Closed walks for free fermions on two fused hexagons

Each site has one fermion mode, and the number of particles is free. Enclose the lowest eigenvalue E₀ of
  (a) H = (−c₁†c₂ + c₁†c₆ − c₁†c₁₀ − c₂†c₃ + c₃†c₄ − c₄†c₅ − c₅†c₆ − c₆†c₇ − c₇†c₈ + c₈†c₉ − c₉†c₁₀ + h.c.)
  (b) H = (c₁†c₂ − 2c₁†c₆ + c₁†c₁₀ − c₂†c₃ − c₃†c₄ − c₄†c₅ + c₅†c₆ + c₆†c₇ − c₇†c₈ − c₈†c₉ − c₉†c₁₀ + h.c.)
  (c) H = (−c₁†c₂ − 2c₁†c₆ − c₁†c₁₀ − 2c₂†c₃ − 2c₃†c₄ − 2c₄†c₅ − c₅†c₆ − c₆†c₇ − 2c₇†c₈ − 2c₈†c₉ − 2c₉†c₁₀ + h.c.)

Bounds, including intermediate ones, are rounded outwards (lower ones down, upper ones up). Percentages come from the rounded numbers as printed.

(a) Let T be the one-particle matrix. Filling its negative levels gives E₀ = (tr T − S)/2, with S = tr |T|. S is bounded through the traces of powers of T, which are sums over closed walks. Here tr T = 0. Applied to each site's unit vector, T, T² and T³ give
  site 1 (and 6, in another order): (0, −1, 0, 0, 0, 1, 0, 0, 0, −1), (3, 0, 1, 0, −1, 0, −1, 0, 1, 0), (0, −4, 0, 2, 0, 5, 0, 2, 0, −4)
  site 2 (and 5, 7, 10): (−1, 0, −1, 0, 0, 0, 0, 0, 0, 0), (0, 2, 0, −1, 0, −1, 0, 0, 0, 1), (−4, 0, −3, 0, 2, 0, 1, 0, −1, 0)
  site 3 (and 4, 8, 9): (0, −1, 0, 1, 0, 0, 0, 0, 0, 0), (1, 0, 2, 0, −1, 0, 0, 0, 0, 0), (0, −3, 0, 3, 0, 2, 0, 0, 0, −1)
Their squared norms add up to tr T² = 2·3 + 4·2 + 4·2 = 22, tr T⁴ = 2·13 + 4·7 + 4·6 = 78 and tr T⁶ = 2·65 + 4·31 + 4·23 = 346. By Hölder's inequality, √((tr T²)³/tr T⁴) ≤ S ≤ √(n tr T²) for n sites. That is √(22³/78) ≤ S ≤ √(10·22), or 11.6838 ≤ S ≤ 14.8324.

By the rows' sums of absolute values, every level has a size x between 0 and 3. Sum over the levels a polynomial that is nonnegative there, and whose only odd power is x:
  (2x − 3)²(3 − x)(x + 6) = −4x⁴ + 99x² − 243x + 162, so S ≤ (−4·78 + 99·22 + 162·10)/243 = 1162/81 ≤ 14.3457
  (x² − 3x + 2)²(x² + 6x + 11) = x⁶ − 12x⁴ + 75x² − 108x + 44, so S ≤ (346 − 12·78 + 75·22 + 44·10)/108 = 125/9 ≤ 13.8889
  x(x − 2)²(3 − x)(7x² + 49x + 100) = −7x⁶ + 131x⁴ − 1012x² + 1200x, so S ≥ (7·346 − 131·78 + 1012·22)/1200 = 3617/300 ≥ 12.0566
Finally, E₀ = −S/2.

Hence −6.9445 ≤ E₀ ≤ −6.0283, a gap of 15% of the upper bound's depth below the spectrum's mean (at 0). Numerically (uncertified) E₀ ≈ −6.8416, so the upper bound has 89% of the slack.

(b) Here tr T = 0. Applied to each site's unit vector, T, T² and T³ give
  site 1 (and 6): (0, 1, 0, 0, 0, −2, 0, 0, 0, 1), (6, 0, −1, 0, −2, 0, −2, 0, −1, 0), (0, 7, 0, 3, 0, −16, 0, 3, 0, 7)
  site 2 (and 5, 7, 10): (1, 0, −1, 0, 0, 0, 0, 0, 0, 0), (0, 2, 0, 1, 0, −2, 0, 0, 0, 1), (7, 0, −3, 0, −3, 0, −2, 0, −1, 0)
  site 3 (and 4, 8, 9): (0, −1, 0, −1, 0, 0, 0, 0, 0, 0), (−1, 0, 2, 0, 1, 0, 0, 0, 0, 0), (0, −3, 0, −3, 0, 3, 0, 0, 0, −1)
So tr T² = 2·6 + 4·2 + 4·2 = 28, tr T⁴ = 2·46 + 4·10 + 4·6 = 156 and tr T⁶ = 2·372 + 4·72 + 4·28 = 1144. By Hölder's inequality, √(28³/156) ≤ S ≤ √(10·28), or 11.8624 ≤ S ≤ 16.7333.

Now x ≤ 4:
  (2x − 3)²(4 − x)(x + 7) = −4x⁴ + 139x² − 363x + 252, so S ≤ (−4·156 + 139·28 + 252·10)/363 = 5788/363 ≤ 15.9450
  (x² − 4x + 3)²(x² + 8x + 19) = x⁶ − 23x⁴ + 235x² − 384x + 171, so S ≤ (1144 − 23·156 + 235·28 + 171·10)/384 = 2923/192 ≤ 15.2240
  x(x − 2)²(4 − x)(x² + 8x + 18) = −x⁶ + 26x⁴ − 232x² + 288x, so S ≥ (1144 − 26·156 + 232·28)/288 = 112/9 ≥ 12.4444
Finally, E₀ = −S/2.

Hence −7.6120 ≤ E₀ ≤ −6.2222, a gap of 22% of the upper bound's depth below the spectrum's mean (at 0). Numerically E₀ ≈ −7.4659, so the upper bound has 89% of the slack.

(c) Here tr T = 0. Applied to each site's unit vector, T, T² and T³ give
  site 1 (and 6): (0, −1, 0, 0, 0, −2, 0, 0, 0, −1), (6, 0, 2, 0, 2, 0, 2, 0, 2, 0), (0, −10, 0, −8, 0, −16, 0, −8, 0, −10)
  site 2 (and 5, 7, 10): (−1, 0, −2, 0, 0, 0, 0, 0, 0, 0), (0, 5, 0, 4, 0, 2, 0, 0, 0, 1), (−10, 0, −18, 0, −10, 0, −2, 0, −2, 0)
  site 3 (and 4, 8, 9): (0, −2, 0, −2, 0, 0, 0, 0, 0, 0), (2, 0, 8, 0, 4, 0, 0, 0, 0, 0), (0, −18, 0, −24, 0, −8, 0, 0, 0, −2)
So tr T² = 2·6 + 4·5 + 4·8 = 64, tr T⁴ = 2·52 + 4·46 + 4·84 = 624 and tr T⁶ = 2·584 + 4·532 + 4·968 = 7168. By Hölder's inequality, √(64³/624) ≤ S ≤ √(10·64), or 20.4964 ≤ S ≤ 25.2983.

Now x ≤ 4:
  (x − 2)²(4 − x)(x + 8) = −x⁴ + 44x² − 144x + 128, so S ≤ (−624 + 44·64 + 128·10)/144 = 217/9 ≤ 24.1112
  (x² − 5x + 5)²(x² + 10x + 30) = x⁶ − 35x⁴ + 575x² − 1250x + 750, so S ≤ (7168 − 35·624 + 575·64 + 750·10)/1250 = 23.7024
  x(2x − 5)²(4 − x)(36x² + 324x + 845) = −144x⁶ + 4504x⁴ − 56325x² + 84500x, so S ≥ (144·7168 − 4504·624 + 56325·64)/84500 ≥ 21.6153
Finally, E₀ = −S/2.

Hence −11.8512 ≤ E₀ ≤ −10.8076, a gap of 9.7% of the upper bound's depth below the spectrum's mean (at 0). Numerically E₀ ≈ −11.7636, so the upper bound has 92% of the slack.